A spin-6 Bose gas with collision energies 4, 4, 2, 5, 0, 3, 1: bounds for all particle numbers

N bosons of spin f = 6 share one spatial mode, so each has 13 states. With n_F the number of pairs of total spin F = 0, 2, 4, 6, 8, 10, 12,
H = 4 n₀ + 4 n₂ + 2 n₄ + 5 n₆ + 3 n₁₀ + n₁₂.
Bound the ground-state energy E_N for every N, and the energy per pair e = lim 2E_N/N².

Bounds are rounded outwards (lower ones down, upper ones up), and the certificate's constant and x_F terms down. Gaps and percentages come from the printed numbers.

The energy per pair is linear in the fractions x_F of pairs with each F, and any condensate bounds it from above. In one Zeeman state the x_F are squared Clebsch–Gordan coefficients, and the energies are about 1 for |6⟩, 1.957 for |5⟩, 1.165 for |4⟩, 2.260 for |3⟩, 1.979 for |2⟩, 2.231 for |1⟩ and 2.278 for |0⟩. The lowest has x = (0, 0, 0, 0, 0, 0, 1). Among all superpositions of two Zeeman states, the following have the two lowest interior minima. The state √p |5⟩ + √(1 − p) |3⟩ has at most (45/23) p² + 2.2596 (1 − p)² + (3166/3059) p(1 − p), which is at most 1.306 at p = 0.548. The state √p |5⟩ + √(1 − p) |2⟩ has at most (45/23) p² + 1.9786 (1 − p)² + (5826/3059) p(1 − p), which is at most 1.460 at p = 0.505. A search over all 13 amplitudes finds nothing below the best of these, so e ≤ 1.000, with x ≈ (0, 0, 0, 0, 0, 0, 1.000).

For k = 1, …, 12, the rank-k multipole's square, N + 2 Σ R_k(F) n_F with the 6j symbol R_k(F) = 13{6 6 F; 6 6 k}, isn't negative. So G_k = Σ R_k(F) x_F ≥ −1/(N − 1), which tends to 0. Minimizing over the x_F under such conditions bounds e from below. Start from e ≥ 0 at x₈ = 1, and each time impose the violated one that gains most. Bounds come from the unrounded minima.
1. G₆ = (14212 x₀ − 1938 x₂ − 3800 x₄ + 5253 x₆ − 4710 x₈ + 5797 x₁₀ + 484 x₁₂)/14212 is −0.331 there. Imposing G₆ ≥ 0 gives e ≥ 0.906, at x₈ ≈ 0.093 and x₁₂ ≈ 0.907. In its place, G₅ (which was −0.18) would give 0.572, G₂ (which was −0.48) would give 0.433 and G₁ (which was −0.14) would give 0.142.
All 12 now hold. As Σ x_F = 1,
4 x₀ + 4 x₂ + 2 x₄ + 5 x₆ + 3 x₁₀ + x₁₂ ≥ 0.9066 + 2.74 G₆ + 0.3534 x₀ + 3.467 x₂ + 1.826 x₄ + 3.0806 x₆ + 0.9757 x₁₀,
so for every N, 0.9066 N(N − 1) − 2.74 N ≤ 2E_N ≤ N(N − 1). This certificate is rounded.

Unrounded, the best condensate has, for k ≤ 8, G₁ ≈ 0.86, G₂ ≈ 0.63, G₃ ≈ 0.39, G₄ ≈ 0.21, G₅ ≈ 0.092, G₆ ≈ 0.034, G₇ ≈ 0.010, G₈ ≈ 0.0024. Its excess of 0.0934 over 0.9066 comes from the certificate's terms (multiplier times value in the unrounded state), led by 2.74·0.0341 for G₆ (100%).

Any q of the bosons have at least the q-particle ground energy, so that energy per pair also bounds e. It can be taken for the plain H, or after subtracting the best multiples of the G_k.
q | levels | e ≥, plain | e ≥, with G_k | gap | time
2 | 7 | 0.000 | 0.906 | 8.2% | 1 ms
3 | 25 | 0.613 | 0.925 | 6.6% | 60 ms
4 | 86 | 0.800 | 0.951 | 4.3% | 0.2 s
6 | 676 | 0.954 | 0.983 | 1.5% | 0.6 s
Gaps are shares of 15/7 − 1.000, the gain over the mean pair energy. So 0.983 ≤ e ≤ 1.000, with the lower bound from the row q = 6, whose own certificate isn't printed.

At finite N, the bounds on E_N are:
N | ≥ (same certificate) | ≥ (linear program at this N) | ≤ (diagonalization) | ≤ (condensate)
4 | −0.1 | 0.7 | 4.9 | 6.0
5 | 2.2 | 2.2 | 9.1 | 10.0
6 | 5.3 | 5.3 | 14.4 | 15.0
8 | 14.4 | 14.4 | 28.0 | 28.0
9 | 20.3 | 20.3 | 36.0 | 36.0